The mixture A₄B₃C₂ in a one-dimensional trap, with contact forces

Four bosons A of mass 1, three bosons B of mass 4 and two bosons C of mass 1 move in ℝ, each with p²/2m + ½mx² (ħ = ω = 1). A pair at distance r has V = 0.5δ(r) for AA, V = −0.5δ(r) for AB, V = 0.25δ(r) for AC, V = 0.25δ(r) for BB, V = 0.25δ(r) for BC and V = −0.25δ(r) for CC. E is the ground-state energy.

Bounds, including those on the pairs' levels, are rounded outwards (lower ones down, upper ones up). The gap and percentages come from the printed numbers.

The total mass is 4 + 12 + 2 = 18. Post's identity makes H − 1/2 a sum of pair terms ½wp² + ½kr² + V, with k = mm′/18 and w = (m + m′)²/(18mm′). For gδ(r) the lowest level is η√(wk), where 2Γ(¾ − η/2)/Γ(¼ − η/2) = −γ and γ = g/(w³k)^¼.
pair | number | k | w | √(wk) | γ | η | level ≥
AA | 6 | 1/18 | 2/9 | 0.1111 | 3.182 | 1.2028 | 0.1336
AB | 12 | 2/9 | 25/72 | 0.2778 | −1.610 | −1.2133 | −0.3371
AC | 8 | 1/18 | 2/9 | 0.1111 | 1.591 | 1.0204 | 0.1133
BB | 3 | 8/9 | 2/9 | 0.4444 | 0.7955 | 0.8347 | 0.3709
BC | 6 | 2/9 | 25/72 | 0.2778 | 0.8050 | 0.8376 | 0.2326
CC | 1 | 1/18 | 2/9 | 0.1111 | −1.591 | −1.1814 | −0.1313
So E ≥ 0.5 + 6 × 0.1336 − 12 × 0.3371 + 8 × 0.1133 + 3 × 0.3709 + 6 × 0.2326 − 0.1313 = 0.5398.

The internal kinetic energy of A₄, B₃ and C₂ can be reshared, since any normalized mix of pᵢ − P/N, pⱼ − P′/N′ and two species' relative momentum is conjugate to r, with P and P′ their total momenta. A share s from N bosons of total mass M gives like pairs w = 4s/M, and n unlike pairs √w = Σ√(s(N − 1)²/Mn) + √((M + M′)²/18MM′n). A gives 0.098 (was 2/9) to AA, 0.881 (was 2/3) to AB and 0.021 (was 1/9) to AC; B gives 0.732 (was 2/9) to AB, 0.242 (was 2/3) to BB and 0.026 (was 1/9) to BC; C gives 0.275 (was 2/9) to AC, 0.421 (was 2/3) to BC and 0.304 (was 1/9) to CC (0.13 s to optimize).
pair | w, rounded down | √(wk) | γ | η | level ≥
AA | 0.098 × 1 ≥ 0.098000 | 0.07379 | 5.880 | 1.3234 | 0.0976
AB | [√(0.881 × 3/16) + √(0.732 × 1/36) + √(2/81)]² ≥ 0.49866 | 0.3329 | −1.2272 | −0.6303 | −0.2099
AC | [√(0.021 × 9/32) + √(0.275 × 1/16) + √(1/32)]² ≥ 0.14801 | 0.09068 | 2.158 | 1.1045 | 0.1001
BB | 0.242 × 1/3 ≥ 0.080666 | 0.2678 | 1.701 | 1.0391 | 0.2782
BC | [√(0.026 × 1/18) + √(0.421 × 1/12) + √(49/648)]² ≥ 0.25029 | 0.23584 | 1.029 | 0.90030 | 0.2123
CC | 0.304 × 2 ≥ 0.60800 | 0.1838 | −0.7479 | −0.0695 | −0.0128
Now E ≥ 0.5 + 6 × 0.0976 − 12 × 0.2099 + 8 × 0.1001 + 3 × 0.2782 + 6 × 0.2123 − 0.0128 = 1.4632.

From above take exp(−½Σar²), with a = −0.029 for AA, 0.44 for AB, 0.016 for AC, 0.63 for BB, 0.14 for BC and 0.11 for CC. A pair has ⟨r²⟩ = (1/2)R and ⟨δ⟩ = 1/√(πR), where R is its resistance in a network of conductances a. Modes within A have stiffness −4 × 0.029 + 3 × 0.44 + 2 × 0.016 = 1.236, within B have stiffness 4 × 0.44 + 3 × 0.63 + 2 × 0.14 = 3.93 and within C have stiffness 4 × 0.016 + 3 × 0.14 + 2 × 0.11 = 0.704. Energies are rounded up.
pair | R | (1/4)a(1/m + 1/m′) | (1/4)kR | ⟨V⟩ | all such pairs
AA | 2/1.236 ≈ 1.618 | −0.0145 | 0.0225 | 0.2218 | 1.3788
AB | (3/4)/1.236 + (2/3)/3.93 + 1/5.391 ≈ 0.9619 | 0.1375 | 0.0535 | −0.2876 | −1.1592
AC | (3/4)/1.236 + (1/2)/0.704 + 1/0.8527 ≈ 2.490 | 0.0080 | 0.0346 | 0.0894 | 1.0560
BB | 2/3.93 ≈ 0.5089 | 0.0788 | 0.1131 | 0.1978 | 1.1691
BC | (2/3)/3.93 + (1/2)/0.704 + 1/0.9650 ≈ 1.916 | 0.0438 | 0.1065 | 0.1019 | 1.5132
CC | 2/0.704 ≈ 2.841 | 0.0550 | 0.0395 | −0.0836 | 0.0109
With the centre of mass, E ≤ 4.4688.

So 1.4632 ≤ E ≤ 4.4688. The gap 3.0056 is 44% of the trial state's Σ|⟨V⟩| = 6.79, and resharing closed 24% of Post's. Gaussians of the unrounded widths overshoot the reshared levels by totals of 0.9710 for AA, 1.2648 for AB, 0.3101 for AC, 0.2170 for BB, 0.1725 for BC and 0.0222 for CC, leaving 0.0480 for the trial state's extra kinetic energy and rounding. Attraction wins, as E is below the free 4.5.

Changing only AB gives:
V for AB | A's share to AB | Post | reshared | upper
0.5δ(r) | 0.59 | 7.996 | 8.085 | 9.809
−0.25δ(r) | 0.744 | 4.160 | 4.339 | 6.062
−δ(r) | 0.976 | −12.617 | −7.301 | 0.191